A correlation in the spin-1 Ising ferromagnet in a field on the square–octagon lattice

The infinite square–octagon lattice has sites A, B, C and D in each cell (x,y). The bonds are A–B, A–C, A–D(0,−1), B–C(−1,0), B–D, C–D and their translates, where a bare letter means cell 0. Each site has a spin σ = +1, 0 or −1. The Boltzmann weight has a factor (3/2)^(σᵢσⱼ) for each bond and (5/3)^σᵢ for each site. Bound ⟨σᵢσⱼ⟩ on sites A and B, averaged over the lattice's symmetries, in any periodic Gibbs state.

Bounds are rounded outwards (lower ones down, upper ones up), and the gaps between them come from the printed numbers.

Averaging over lattice symmetries keeps a state Gibbs. In a Gibbs state any finite set of free sites has Boltzmann probabilities given its boundary (the Dobrushin–Lanford–Ruelle equations), but the boundary's distribution is unknown. So any quantity's average lies between its least and greatest conditional mean, and terms that average to zero by symmetry may be added to it first. The tables give these conditional means, with one boundary state for each distinct row of means, and in each ⟨X⟩ is the wanted average.

Let site 0 = A be free, with the boundary 1 = B, 2 = C, 3 = D(0,−1). Take X = (σ₀σ₁ + σ₀σ₂)/2, Y = σ₀, V = (σ₁ + σ₂ + σ₃)/3 and W = (σ₁ + σ₂)/2. By symmetry ⟨Y⟩ = ⟨V⟩ and ⟨Y⟩ = ⟨W⟩.
boundary | odds +:0:− | X | Y | V | W | X + (6/5)(Y − V) + (6/13)(Y − W) | X + (7/15)(Y − V) + (1/95)(Y − W)
+++ | 2025:360:64 | 0.800735 | 0.800735 | 1 | 1 | 0.4696 | 0.70565
++0 | 225:60:16 | 209/301 | 209/301 | 2/3 | 1 | 0.587 | 0.704
++− | 25:10:4 | 7/13 | 7/13 | 1/3 | 1 | 0.572 | 0.629
+0+ | 225:60:16 | 209/602 | 209/301 | 2/3 | 1/2 | 0.470 | 0.362
+00 | 25:10:4 | 7/26 | 7/13 | 1/3 | 1/2 | 0.533 | 0.365
+0− | 25:15:9 | 8/49 | 16/49 | 0 | 1/2 | 0.475 | 0.314
+−+ | 25:10:4 | 0 | 7/13 | 1/3 | 0 | 0.495 | 0.101
+−0 | 25:15:9 | 0 | 16/49 | 0 | 0 | 0.543 | 0.156
+−− | 100:90:81 | 0 | 19/271 | −1/3 | 0 | 0.516 | 0.189
0−+ | 25:15:9 | −8/49 | 16/49 | 0 | −1/2 | 0.610 | −0.002
0−0 | 100:90:81 | −19/542 | 19/271 | −1/3 | −1/2 | 0.712 | 0.159
0−− | 400:540:729 | 0.099 | −0.197 | −2/3 | −1/2 | 0.802 | 0.321
−−+ | 100:90:81 | −19/271 | 19/271 | −1/3 | −1 | 0.908 | 0.129
−−0 | 400:540:729 | 0.197 | −0.197 | −2/3 | −1 | 1.131 | 0.425
−−− | 1600:3240:6561 | 0.435 | −0.435 | −1 | −1 | 1.374 | 0.705
X + (6/5)(Y − V) + (6/13)(Y − W) is least at +++, so ⟨X⟩ ≥ 0.4696. X + (7/15)(Y − V) + (1/95)(Y − W) is greatest at +++, so ⟨X⟩ ≤ 0.7057.

Let sites 0 = A and 1 = B be free, with the boundary 2 = C, 3 = D(0,−1), 4 = C(−1,0), 5 = D. Take X = σ₀σ₁, Y = (σ₀ + σ₁)/2, V = (σ₂ + σ₃ + σ₄ + σ₅)/4 and W = σ₂σ₅. By symmetry ⟨Y⟩ = ⟨V⟩ and ⟨X⟩ = ⟨W⟩.
boundary | X | Y | V | W | X + (7/10)(Y − V) + (1/9)(X − W) | X + (11/26)(Y − V) + (1/86)(X − W)
++++ | 0.6294 | 0.7752 | 1 | 1 | 0.431 | 0.530
+++0 | 0.5418 | 0.7079 | 3/4 | 0 | 0.573 | 0.5303
+++− | 0.418 | 0.610 | 1/2 | −1 | 0.653 | 0.481
++0+ | 0.5418 | 0.7079 | 3/4 | 1 | 0.461 | 0.519
++00 | 0.4182 | 0.6103 | 1/2 | 0 | 0.542 | 0.470
++0− | 0.2588 | 0.4810 | 1/4 | −1 | 0.560 | 0.371
++−+ | 0.4182 | 0.6103 | 1/2 | 1 | 0.431 | 0.458
++−0 | 0.259 | 0.481 | 1/4 | 0 | 0.449 | 0.360
++−− | 0.0783237 | 0.3305125 | 0 | −1 | 0.429496 | 0.231
+0+0 | 0.4666 | 0.6330 | 1/2 | 0 | 0.612 | 0.528
+0+− | 0.363 | 0.526 | 1/4 | −1 | 0.708 | 0.496
+00+ | 0.4666 | 0.6330 | 1/2 | 1 | 0.500 | 0.517
+000 | 0.3632 | 0.5255 | 1/4 | 0 | 0.596 | 0.484
+00− | 0.2344 | 0.3852 | 0 | −1 | 0.641 | 0.412
+0−+ | 0.363 | 0.526 | 1/4 | 1 | 0.485 | 0.472
+0−0 | 0.234 | 0.385 | 0 | 0 | 0.530 | 0.400
+0−− | 0.0948 | 0.2256 | −1/4 | −1 | 0.549 | 0.309
+−+− | 253/868 | 88/217 | 0 | −1 | 0.719 | 0.478
+−00 | 253/868 | 88/217 | 0 | 0 | 0.608 | 0.466
+−0− | 0.208 | 0.253 | −1/4 | −1 | 0.694 | 0.435
+−−+ | 253/868 | 88/217 | 0 | 1 | 0.497 | 0.455
+−−0 | 0.208 | 0.253 | −1/4 | 0 | 0.583 | 0.423
+−−− | 0.1243 | 0.0847 | −1/2 | −1 | 0.659 | 0.385
0+−− | 0.0948 | 0.2256 | −1/4 | 0 | 0.438 | 0.297
00−− | 0.124 | 0.085 | −1/2 | 0 | 0.547 | 0.373
0−0− | 0.184 | 0.090 | −1/2 | 0 | 0.617 | 0.436
0−−− | 0.168 | −0.082 | −3/4 | 0 | 0.654 | 0.453
−+0− | 0.2079 | 0.2528 | −1/4 | 1 | 0.472 | 0.411
−+−− | 0.124 | 0.085 | −1/2 | 1 | 0.436 | 0.361
−00− | 0.184 | 0.090 | −1/2 | 1 | 0.506 | 0.424
−0−− | 0.168 | −0.082 | −3/4 | 1 | 0.543 | 0.441
−−−− | 0.221 | −0.250 | −1 | 1 | 0.659 | 0.529
X + (7/10)(Y − V) + (1/9)(X − W) is least at ++−−, so ⟨X⟩ ≥ 0.4294. X + (11/26)(Y − V) + (1/86)(X − W) is greatest at +++0, so ⟨X⟩ ≤ 0.5303.

Let sites 0 = D(0,−1) and 1 = A be free, with the boundary 2 = B(0,−1), 3 = C(0,−1), 4 = B, 5 = C. Take X = (σ₀σ₂ + σ₀σ₃ + σ₁σ₄ + σ₁σ₅)/4, Y = (σ₀ + σ₁)/2 and V = (σ₂ + σ₃ + σ₄ + σ₅)/4. By symmetry ⟨Y⟩ = ⟨V⟩.
boundary | X | Y | V | X + (9/7)(Y − V) | X + (7/13)(Y − V)
++++ | 0.77519 | 0.77519 | 1 | 0.4861 | 0.65414
+++0 | 0.544 | 0.708 | 3/4 | 0.490 | 0.521
+++− | 0.3697 | 0.6103 | 1/2 | 0.512 | 0.429
++0− | 0.2922 | 0.4810 | 1/4 | 0.589 | 0.417
++−− | 0.3453 | 0.3305 | 0 | 0.770 | 0.523
+0+0 | 0.3165 | 0.6330 | 1/2 | 0.488 | 0.388
+0+− | 0.1502 | 0.5255 | 1/4 | 0.504 | 0.299
+00− | 0.087 | 0.385 | 0 | 0.582 | 0.294
+0−− | 0.156 | 0.226 | −1/4 | 0.768 | 0.412
+−+− | 0 | 88/217 | 0 | 0.521 | 0.218
+−0− | −0.0394 | 0.2528 | −1/4 | 0.607 | 0.231
+−−− | 0.0575 | 0.0847 | −1/2 | 0.809 | 0.372
0−0− | −0.045 | 0.090 | −1/2 | 0.714 | 0.273
0−−− | 0.08660 | −0.08195 | −3/4 | 0.946 | 0.446
−−−− | 0.250 | −0.250 | −1 | 1.214 | 0.654
X + (9/7)(Y − V) is least at ++++, so ⟨X⟩ ≥ 0.4861. X + (7/13)(Y − V) is greatest at ++++, so ⟨X⟩ ≤ 0.6542.

Using every such identity gives a linear program for the boundary states' probabilities. Each row below adds one set of free sites, which replaces any that it contains. Gaps are relative to |⟨σᵢσⱼ⟩|, which is 0.504 at the last row's midpoint.
region added | unknowns | ⟨σᵢσⱼ⟩ ≥ | ⟨σᵢσⱼ⟩ ≤ | gap | time
each single site | 18 | 0.486 | 0.599 | 22% | <0.01 s
A, B | 45 | 0.501 | 0.519 | 3.6% | <0.01 s
D(0,−1), A | 72 | 0.501 | 0.519 | 3.6% | 0.01 s
A, B, C | 81 | 0.5032 | 0.5097 | 1.3% | 0.02 s
B(0,−1), D(0,−1), A | 297 | 0.5034 | 0.5067 | 0.65% | 0.2 s
A, B, C, D | 264 | 0.5034 | 0.5067 | 0.65% | 0.1 s
A, B, C, D, A(0,1) | 135 | 0.50369 | 0.50460 | 0.18% | 0.2 s
A, B, C, D, A(0,1), B(0,1) | 729 | 0.50380 | 0.50403 | 0.046% | 14 s

In row 6, the range is [0.2067, 0.5817] from one region and its own symmetries alone, [0.5031, 0.5112] with identities between single sites and [0.5034, 0.5067] with those between pairs. With the weight (3/2)^(σᵢσⱼ) changed to w^(σᵢσⱼ), row 6 gives [0.2124, 0.2134] at w = 8/7, [0.2970, 0.2998] at w = 5/4, [0.7901, 0.7928] at w = 2 and [0.9474, 0.9481] at w = 3.